Grand potential of free fermions on a three-dimensional net with coordination 2, 5 and 7 at T = 1

The infinite net has sites A, B and C in each cell (r₁,r₂,r₃). The bonds are A–A(0,1,0), A–A(0,0,1), A–B(−1,0,0), A–C, A–C(0,−1,−1), B–C, C–C(0,1,0) and their translates, where a bare letter means cell 0. Spinless fermions hop with the one-particle matrix h, whose elements are −1 on every bond, with site energies 2 on A and 0 on B, C measured from the chemical potential. With Boltzmann's constant 1, bound W = 1/3 − T ln 2 − Ω, where Ω is the grand potential per site.

Bounds are rounded outwards (lower ones down, upper ones up), and the gaps between them come from the printed numbers.

Over h's eigenvalues ε, Ω = ⟨ε⟩/2 − T⟨ln 2cosh(ε/2T)⟩. So W is the mean of g(x) = ln cosh((1/2)√x) over the spectrum of x = h². As a sum of T ln(1 + x/ν²) over Matsubara frequencies ν, g has derivatives of alternating sign. The absolute entries of h map the site weights (2, 1, 1) to (15, 3, 7), at most 15/2 times as much, so x ≤ 225/4.

Summing the squares in a row of hᵏ gives the diagonal of h²ᵏ.
At A, h²: 2² + 7×1² = 11; h⁴: 11² + 4×4² + 4×3² + 7×2² + 13×1² = 262; h⁶: 44² + 2×31² + 2×30² + 2×20² + 2×16² + 3×12² + 2×10² + 10×6² + 2×5² + 10×4² + 10×3² + 9×2² + 18×1² = 8316.
At B, h²: 2×1² = 2; h⁴: 2×2² + 10×1² = 18; h⁶: 12² + 6² + 4×4² + 6×3² + 13×2² + 18×1² = 368; h⁸: 46² + 2×33² + 2×31² + 4×21² + 18² + 2×16² + 2×14² + 2×12² + 4×10² + 17×6² + 2×5² + 18×4² + 14×3² + 14×2² + 22×1² = 11050.
At C, h²: 5×1² = 5; h⁴: 5² + 2×3² + 4×2² + 11×1² = 70; h⁶: 2×20² + 2×12² + 2×10² + 5×6² + 2×5² + 7×4² + 6×3² + 9×2² + 18×1² = 1738.

For k = 0, 1, …, the moments mₖ = ⟨xᵏ⟩ begin 1, 6, 350/3, 3474, 369718/3, 4757496, 578055662/3, 24147726740/3. The means of (225/4 − x)xᵏ begin 201/4, 1325/6, 6177/2, 433039/6, 4349433/2, 224771788/3.

A Gauss, Radau or Lobatto rule replaces the spectrum by a few weighted nodes with the same moments up to order K, fixing none, one or both ends of x's range as nodes. The others are the roots of a polynomial that is orthogonal under the weight which vanishes at those ends. The rule integrates a Hermite interpolant of g, whose remainder has one sign, so rules with a node at 0 give lower bounds and the others upper bounds.
K = 1: Lobatto gives (67/75) g(0) + (8/75) g(225/4), so W ≥ 0.326.
   Gauss gives g(6), so W ≤ 0.615.
K = 2: Radau gives (121/175) g(0) + (54/175) g(175/9), so W ≥ 0.470.
   Radau gives 0.96904 g(2650/603) + 0.030957 g(225/4) ≈ 0.45637 + 0.09465, so W ≤ 0.552.
K = 3: Lobatto gives 0.6126 g(0) + 0.37360 g(13.986) + 0.01378 g(225/4) ≈ 0 + 0.448 + 0.042, so W ≥ 0.490.
   Gauss, from the roots of 363x² − 12483x + 32548, gives 0.8900 g(2.842) + 0.1100 g(31.55) ≈ 0.285 + 0.233, so W ≤ 0.518.
K = 4: Radau, from the roots of 8137x² − 375903x + 2597902, gives 0.4972 g(0) + 0.4431 g(8.461) + 0.05965 g(37.74) ≈ 0 + 0.3608 + 0.1420, so W ≥ 0.5028.
   Radau, from the roots of x² − 27.6676x + 60.1280, gives 0.85064 g(2.3775) + 0.14289 g(25.290) + 0.0064686 g(225/4) ≈ 0.2311 + 0.2612 + 0.0198, so W ≤ 0.5121.
K = 5: Lobatto, from the roots of x² − 40.21357x + 235.5914, gives 0.4563 g(0) + 0.46449 g(7.1187) + 0.076181 g(33.095) + 0.003062 g(225/4) ≈ 0 + 0.32885 + 0.16656 + 0.00936, so W ≥ 0.5047.
   Gauss, from the roots of 7750804x³ − 452469303x² + 5721120091x − 8464928292, gives 0.76315 g(1.702) + 0.19757 g(15.635) + 0.039280 g(41.04) ≈ 0.1520 + 0.2574 + 0.0987, so W ≤ 0.5081.

Gaps are relative to the last row's midpoint, W ≈ 0.507, and some odd K are skipped.
K | W ≥ | W ≤ | gap/W
6 | 0.5062 | 0.5075 | 0.26%
7 | 0.50646 | 0.50692 | 0.091%
8 | 0.50665 | 0.50683 | 0.036%
10 | 0.506717 | 0.506743 | 0.0051%
12 | 0.5067272 | 0.5067311 | 0.00077%
14 | 0.50672867 | 0.50672927 | 0.00012%
These rules and 14 exact moments took 0.3 s. The high-temperature series begins 3/4 − 175/288 + 193/160 − 3142603/967680 ≈ −1.899, with growing terms from the second on. At K = 8, knowing only x ≤ 225/2 gives W ≤ 0.50688, and having no ceiling W ≤ 0.50692, which multiply the gap by 1.3 and 1.5.

The derivatives of ½√x tanh(√x/2T) and of √x alternate too. At K = 14, the first gives the energy −0.4457391 ≤ ⟨H − μN⟩ ≤ −0.4457313 per site, hence for the entropy s = (⟨H − μN⟩ − Ω)/T, 0.4208034 ≤ s ≤ 0.4208119. The second gives −0.643 ≤ Ω ≤ −0.610 at T = 0.